Bounding an observable with 2-RDM conditions: 8 electrons in 6 orbitals of thiirane with its C1–S bond stretched to 2.00 Å

Thiirane (C₂H₄S, SMILES C1CS1, with its heavy atoms numbered from the left), with its C1–S bond stretched from 1.80 to 2.00 Å. Its heavy atoms lie in the xy plane. Bond lengths in Å: C1–H4 1.08. We keep 8 electrons in 6 delocalized RHF/def2-SVP orbitals, named by their main parts, and freeze the other 24. Filled in the mean field: 1 = s(S) + σ(C1–H4), 2 = s(S) − σ(C1–H4), 3 = p(C1) − p(S), 4 = pz(S). Empty: 5 = σ*(C1–S), 6 = σ*(C1–H4).

H = Σ h_pq E_pq + ½ Σ (pq|rs)(E_pq E_rs − δ_qr E_ps), where E_pq = a_p†a_q + b_p†b_q, and a and b annihilate up and down electrons. Our bounds are for this finite model, defined by these rounded integrals, with h_pq = h_qp, (pq|rs) = (qp|rs) = (rs|pq) and all others zero. Repulsion integrals under 15 were replaced by their mean field. All energies are in millihartree.
h11 = −3186, h22 = −3013, h33 = −2875, h44 = −2812, h55 = −2621, h66 = −1953, h12 = −160, h13 = 92, h14 = −29, h15 = 34, h16 = −55, h23 = −35, h24 = −2, h25 = 138, h26 = 107, h35 = −95
(11|11) = 424, (11|22) = 386, (11|33) = 372, (11|44) = 390, (11|55) = 377, (11|66) = 336, (22|22) = 474, (22|33) = 343, (22|44) = 302, (22|55) = 387, (22|66) = 500, (33|33) = 407, (33|44) = 365, (33|55) = 409, (33|66) = 314, (44|44) = 468, (44|55) = 337, (44|66) = 217, (55|55) = 477, (55|66) = 398, (66|66) = 640
(12|12) = 170, (13|13) = 53, (14|14) = 65, (15|15) = 37, (16|16) = 42, (23|23) = 38, (24|24) = 36, (25|25) = 35, (26|26) = 102, (34|34) = 20, (35|35) = 107, (36|36) = 15, (56|56) = 21
(11|12) = 37, (11|13) = −19, (11|25) = −23, (11|26) = −15, (11|35) = 33, (22|12) = −102, (22|23) = −31, (22|24) = 21, (22|25) = −20, (22|35) = −45, (33|12) = 26, (33|13) = −24, (33|16) = 27, (33|25) = −22, (33|26) = −38, (44|12) = 107, (44|15) = −17, (44|23) = 33, (44|24) = −19, (44|35) = 71, (55|12) = −26, (55|13) = −33, (55|16) = 50, (55|25) = −38, (55|26) = −73, (55|35) = −57, (66|12) = −197, (66|23) = −65, (66|24) = 38, (66|25) = −22, (66|34) = −16, (66|35) = −116
(12|23) = 49, (12|24) = −29, (12|35) = 99, (13|15) = 24, (13|25) = 34, (14|24) = 41, (15|23) = 23, (16|26) = −65, (16|35) = −21, (16|36) = 16, (23|35) = 29, (25|56) = −16, (26|35) = 32, (26|36) = −26, (36|56) = −15

We want two-sided bounds on A = n5 + n6, the number of electrons excited into σ*(C1–S) and σ*(C1–H4), in the lowest singlet. Which conditions matter for it? The variational 2-RDM (two-electron reduced density matrix) lower bound, or bootstrap, is a semidefinite program. Its unknowns are the one- and two-body moments (expectation values), and it minimizes ⟨H⟩ under conditions that the true state meets. The moments that it finds, the minimizer, need not be those of any state. They can be taken real, and averaged over spin rotations. We start with the sum rules ⟨N⟩ = 8, ⟨E_pq N⟩ = 8⟨E_pq⟩ and ⟨S²⟩ = 0, and with ⟨O†O⟩ ≥ 0 for every O that removes two electrons (the P condition), adds two (Q) or moves one (G). To bound A, we minimize ⟨A⟩ or ⟨−A⟩ instead, with the ceiling ⟨H⟩ ≤ −14163.02, which is just above the energy of the trial state. At each step we try further conditions, going on to larger ones, up to a limit, if none gains much. We shortlist them by their results, and from that list keep the cheapest that narrows the range at least three quarters as much as the best. Tables also give the gain in the energy bound.

For orbital 1, say, α1 = a1†a1, β1 = b1†b1, α1′ = 1 − α1, n1 = E11, m1 = 2 − n1, S1 is its spin, and z1, s1 and d1 project on zero, single and double occupation. A configuration lists the number of electrons in each orbital. We compare with a trial state, here the lowest singlet eigenvector, at −14163.025. Its main configurations, with their weights rounded down, are 222200 97.0%, 220220 1.8%, 202202 0.30%, 112202 0.23%, 211211 0.12%, 221210 0.07%. Numbers are computed in floating point unless they are called proved. Proved bounds are rounded outwards. Unproved energies and gains can be off by 1 in their last digit, as we round them so that they add up. Working uses the printed numbers, an expectation value given without working uses the unrounded moments, and a 0 may be a small number rounded.

The trial state has ⟨A⟩ = 0.0580. Adding λA to H, made Hermitian, would change its energy by λ⟨A⟩ − ½χλ² to second order, with χ = 0.251 per hartree. So actual states with a small extra energy g can shift ⟨A⟩ by about √(2χg). P, Q and G bound the energy by −14163.911, which is g = 0.891 below the ceiling, and that suggests a range of ±0.0211. Diagonalizing H + λA for all λ shows that actual singlet states within that g shift it by −0.0190 and +0.0233 at most.

Step 1. The range is 0.0405 to 0.0832, a width of 0.0427. We always look at the end that is further from the trial state's value. Here that is the upper end, the minimizer of ⟨−A⟩. We show a few of the moments, rounded, in units of 10⁻⁴. We mostly pick ones that differ a lot from the trial state's, or that A or a test below depends on.
moment | meaning | trial state | minimizer
d5 | σ*(C1–S) doubly occupied | 200 | 304
m3 | holes in orbital 3 | 416 | 620
n5 | electrons in σ*(C1–S) | 425 | 634
n6 | electrons in σ*(C1–H4) | 156 | 197
m2n6 | holes in orbital 2 times electrons in σ*(C1–H4) | 198 | 257
E53 | an electron from orbital 3 to σ*(C1–S) | −316 | −410
E53² | a pair from orbital 3 to σ*(C1–S) | −2724 | −3307
Against the trial state, the minimizer changes the terms of H that move no electrons by +12.62. Among the others, it saves most on moving a pair from orbital 3 to σ*(C1–S) (−6.23).
With K = n5 + n6 electrons excited, ⟨K(K − 1)⟩/⟨K⟩ would be 1 for double excitations alone. It is 1.01 in the trial state and 1.19 in the minimizer, whose excitations come in larger bunches.

In the first two steps we search separately for broken equations ⟨[H, E_pq]⟩ = 0, and may reserve a numbered test for one of them, even if other kinds of test promise more. To find the other numbered tests, we scan thousands of simple inequalities at the minimizer, and pick a few that it breaks, favouring short ones with a large estimated gain.

(1) An eigenstate's energy doesn't change to first order when orbital 3 is rotated into σ*(C1–S), so ⟨[H, E53]⟩ = 0. We write out the commutator's largest terms, with the moments as plain numbers, and add the others last.
⟨[H, E53]⟩ = ⟨551 E53 − 57 E53² − 217 n6 − 56 n5 + 114 d5 + 28.5 m3n5 − 35 E62E53 + …⟩ = 551(−0.041) − 57(−0.3307) − 217(0.0197) − 56(0.0634) + 114(0.0304) + 28.5(0.1193) − 35(−0.0826) + (−1.01) ≈ −2.82, which is impossible.

(2) The spin of orbital 3 can couple to σ*(C1–S) only while that holds one electron, and S3·S5 is −¾ in a singlet and ¼ in a triplet. So S3·S5 ≥ −¾ s5.
⟨¾ s5 + S3·S5⟩ = ¾(26) + (−24) = −4.5, which is impossible. The trial state gives 0.2.

Erdahl's T2 condition is ⟨O†O + OO†⟩ ≥ 0 for any sum O of products of a creator followed by two annihilators. The three-body terms cancel.
(3) This tests the amplitude for moving a pair from orbital 2 to orbital 3 with the T2 operators u = b3†a2a6, v = b3†a1a6 and w = b2†a3a6, writing (u,v) for ⟨u†v + vu†⟩.
(u,u) = ⟨α2β3′α6 + α2′β3α6′⟩ = ⟨½ m2 − ¼ m2m3 − ¼ m2n6 + ¼ m3n6 + ⅓ S2·S3 + ⅓ S2·S6 + ⅓ S3·S6⟩ = ½(143) − ¼(77) − ¼(257) + ¼(108) + ⅓(2) + ⅓(−11) + ⅓(−15) = 7
(v,v) = ⟨α1β3′α6 + α1′β3α6′⟩ = ⟨½ m1 − ¼ m1m3 − ¼ m1n6 + ¼ m3n6 + ⅓ S1·S3 + ⅓ S1·S6 + ⅓ S3·S6⟩ = ½(65) − ¼(33) − ¼(102) + ¼(108) + ⅓(0) + ⅓(−6) + ⅓(−15) = 18.75
(w,w) = ⟨β2′α3α6 + β2α3′α6′⟩ = ⟨½ m3 − ¼ m2m3 + ¼ m2n6 − ¼ m3n6 + ⅓ S2·S3 + ⅓ S2·S6 + ⅓ S3·S6⟩ = ½(620) − ¼(77) + ¼(257) − ¼(108) + ⅓(2) + ⅓(−11) + ⅓(−15) = 320
(u,v) = ⟨−a2†a1 + a2†a1β3′ + a2†a1α6⟩ = ⟨−½ E21 + ⅓ E21m3 + ⅙ E21n6 − ⅙ E23E31 − ⅙ E61E26⟩ = −½(84) + ⅓(50) + ⅙(159) − ⅙(27) − ⅙(−95) = 12.5
(u,w) = ⟨−a3†b3†b2a2⟩ = ⟨−½ E32²⟩ = −½(123) = −61.5
(v,w) = ⟨−a3†b3†b2a1⟩ = ⟨−½ E31E32⟩ = −½(−29) = 14.5
For O = 6u − 3v + w, (O,O) = 36(7) + 9(18.75) + 320 − 36(12.5) + 12(−61.5) − 6(14.5) ≈ −534, which is impossible. The trial state gives 56.

T1 is like T2, but for products of three annihilators. Braces limit O to some orbitals. Three sets in braces give the orbitals for each of O's three factors. Doublet or quartet limits O to that spin. We can ask that a few orbitals have a positive reduced density matrix, with only the electron numbers and spins that the other orbitals can complete. Its higher moments are new unknowns, shared with any other condition on those orbitals. A triangle inequality says that the probabilities of an occupation pattern on three spin orbitals and of its opposite have a nonnegative sum. The Brillouin conditions are ⟨[H, E_pq]⟩ = 0, which holds in any eigenstate.
A condition's cost is its number of Lagrange multipliers: one for an equation or inequality, and r(r + 1)/2 for each spin block with r rows, which makes 2034 for P, Q and G.
To search for good orbitals for a type of condition, we estimate the gains of many choices for the end that we look at, solve with up to three of the most promising, and list the best for that end. Other candidates may just take the orbitals of a numbered test. In all we solve with 16 conditions, and list 10.
condition | cost | energy gain | least ⟨A⟩ | greatest ⟨A⟩ | width
(2) alone | 1 | 0.063 | 0.0414 | 0.0828 | 0.0414
(1) alone | 1 | 0.000 | 0.0405 | 0.0831 | 0.0426
(3) alone | 1 | 0.207 | 0.0427 | 0.0803 | 0.0376
(3) with any coefficients | 6 | 0.209 | 0.0427 | 0.0803 | 0.0376
Brillouin conditions | 15 | 0.000 | 0.0405 | 0.0831 | 0.0426
density matrix of {2,3,6} | 91 | 0.299 | 0.0435 | 0.0784 | 0.0349
T1 on {2,3}{3,5}{2,3,6} | 101 | 0.137 | 0.0419 | 0.0815 | 0.0396
quartet T1 | 210 | 0.000 | 0.0405 | 0.0832 | 0.0427
quartet T2 on {1,2,3,6} | 300 | 0.517 | 0.0467 | 0.0748 | 0.0281
all triangle inequalities | 440 | 0.063 | 0.0414 | 0.0828 | 0.0414
The Brillouin conditions close 0% of the energy gap, and under 1% of the range. We keep quartet T2 on {1,2,3,6}.

Step 2. We look at the upper end, the minimizer of ⟨−A⟩. The unit is now 10⁻⁵.
moment | meaning | trial state | minimizer
m3 | holes in orbital 3 | 4159 | 5493
n5 | electrons in σ*(C1–S) | 4246 | 5665
n6 | electrons in σ*(C1–H4) | 1558 | 1813
z3 | orbital 3 empty | 1911 | 2564
E53² | a pair from orbital 3 to σ*(C1–S) | −27244 | −31261

(4) This tests the amplitude for moving an electron from orbital 2 to σ*(C1–S) with the T2 operators u = b3†a3a5, v = b3†a1a3 and w = b3†a2a3.
(u,u) = ⟨α3β3′α5 + α3′β3α5′⟩ = ⟨½ m3 − z3 + ⅔ S3·S5⟩ = ½(5493) − 2564 + ⅔(−224) ≈ 33
(v,v) = ⟨α1α3β3′ + α1′α3′β3⟩ = ⟨½ m3 − z3 + ⅔ S1·S3⟩ = ½(5493) − 2564 + ⅔(−19) ≈ 170
(w,w) = ⟨α2α3β3′ + α2′α3′β3⟩ = ⟨½ m3 − z3 + ⅔ S2·S3⟩ = ½(5493) − 2564 + ⅔(−42) = 154.5
(u,v) = ⟨a5†a1α3′ − a5†a1β3′⟩ = ⟨−⅙ E51m3 + ⅓ E53E31⟩ = −⅙(−67) + ⅓(142) = 58.5
(u,w) = ⟨a5†a2α3′ − a5†a2β3′⟩ = ⟨−⅙ E52m3 + ⅓ E53E32⟩ = −⅙(70) + ⅓(−162) ≈ −66
(v,w) = ⟨−a2†a1α3′ + a2†a1β3′⟩ = ⟨⅙ E21m3 − ⅓ E23E31⟩ = ⅙(319) − ⅓(114) ≈ 15.2
For O = 3u − v + w, (O,O) = 9(33) + 170 + 154.5 − 6(58.5) + 6(−66) − 2(15.2) ≈ −156, which is impossible. The trial state gives 464.

The stability condition is ⟨[O†, [H, O]]⟩ ≥ 0 for every combination O of the E_pq, which keeps N and S and so can't lower the energy.
We solve with 10 conditions, and list 8.
condition | cost | energy gain | least ⟨A⟩ | greatest ⟨A⟩ | width
(4) with any coefficients | 6 | 0.000 | 0.0467 | 0.0747 | 0.0280
Brillouin conditions | 15 | 0.015 | 0.0469 | 0.0742 | 0.0273
T2 on {3}†{3}{1,2,5} | 27 | 0.000 | 0.0467 | 0.0747 | 0.0280
T2 on {1,2} | 39 | 0.000 | 0.0467 | 0.0748 | 0.0281
quartet T1 | 210 | 0.000 | 0.0467 | 0.0748 | 0.0281
all triangle inequalities | 440 | 0.000 | 0.0467 | 0.0748 | 0.0281
T1 on {2,6}{1,2,3,5}{1,3,5,6} | 573 | 0.192 | 0.0496 | 0.0689 | 0.0193
stability condition | 666 | 0.000 | 0.0467 | 0.0748 | 0.0281
We keep T1 on {2,6}{1,2,3,5}{1,3,5,6}.

Step 3. We look at the upper end, the minimizer of ⟨−A⟩.
moment | meaning | trial state | minimizer
m3 | holes in orbital 3 | 4159 | 5064
n5 | electrons in σ*(C1–S) | 4246 | 5170
n6 | electrons in σ*(C1–H4) | 1558 | 1718
E53² | a pair from orbital 3 to σ*(C1–S) | −27244 | −30091
E62² | a pair from orbital 2 to σ*(C1–H4) | −11106 | −11574

We solve with 12 conditions, and list 7.
condition | cost | energy gain | least ⟨A⟩ | greatest ⟨A⟩ | width
Brillouin conditions | 15 | 0.002 | 0.0497 | 0.0688 | 0.0191
T1 on {1,2,3,4} | 220 | 0.000 | 0.0496 | 0.0689 | 0.0193
density matrices of {1,2,4}, {1,4,6}, {2,4,6} and {3,4,6} | 364 | 0.007 | 0.0497 | 0.0686 | 0.0189
all triangle inequalities | 440 | 0.000 | 0.0496 | 0.0689 | 0.0193
density matrix of {2,3,5,6} | 507 | 0.075 | 0.0514 | 0.0661 | 0.0147
stability condition | 666 | 0.000 | 0.0496 | 0.0689 | 0.0193
T2 on {3,5,6}†{3,5}{1,2,6} | 837 | 0.047 | 0.0507 | 0.0672 | 0.0165
We keep the density matrix of {2,3,5,6}.

T2′ extends T2 by letting each of its two squares add its own single annihilators, on any of the same orbitals, to O.
For comparison, we add whole conditions to P, Q and G in place of ours.
condition | cost | energy gap | width | width with the Brillouin conditions too
all of T1 | 2695 | 0.118 | 0.0157 | 0.0157
all of T2′ | 30201 | 0.001 | 0.0034 | 0.0034

For the conditions that we kept, the Lagrange multipliers write A and −A as constants plus terms with nonnegative expectation values (sum-of-squares certificates, too long to print). Rounding them and the trial state, checking in exact arithmetic and rounding the result outwards proves 0.0513 ≤ ⟨A⟩ ≤ 0.0661.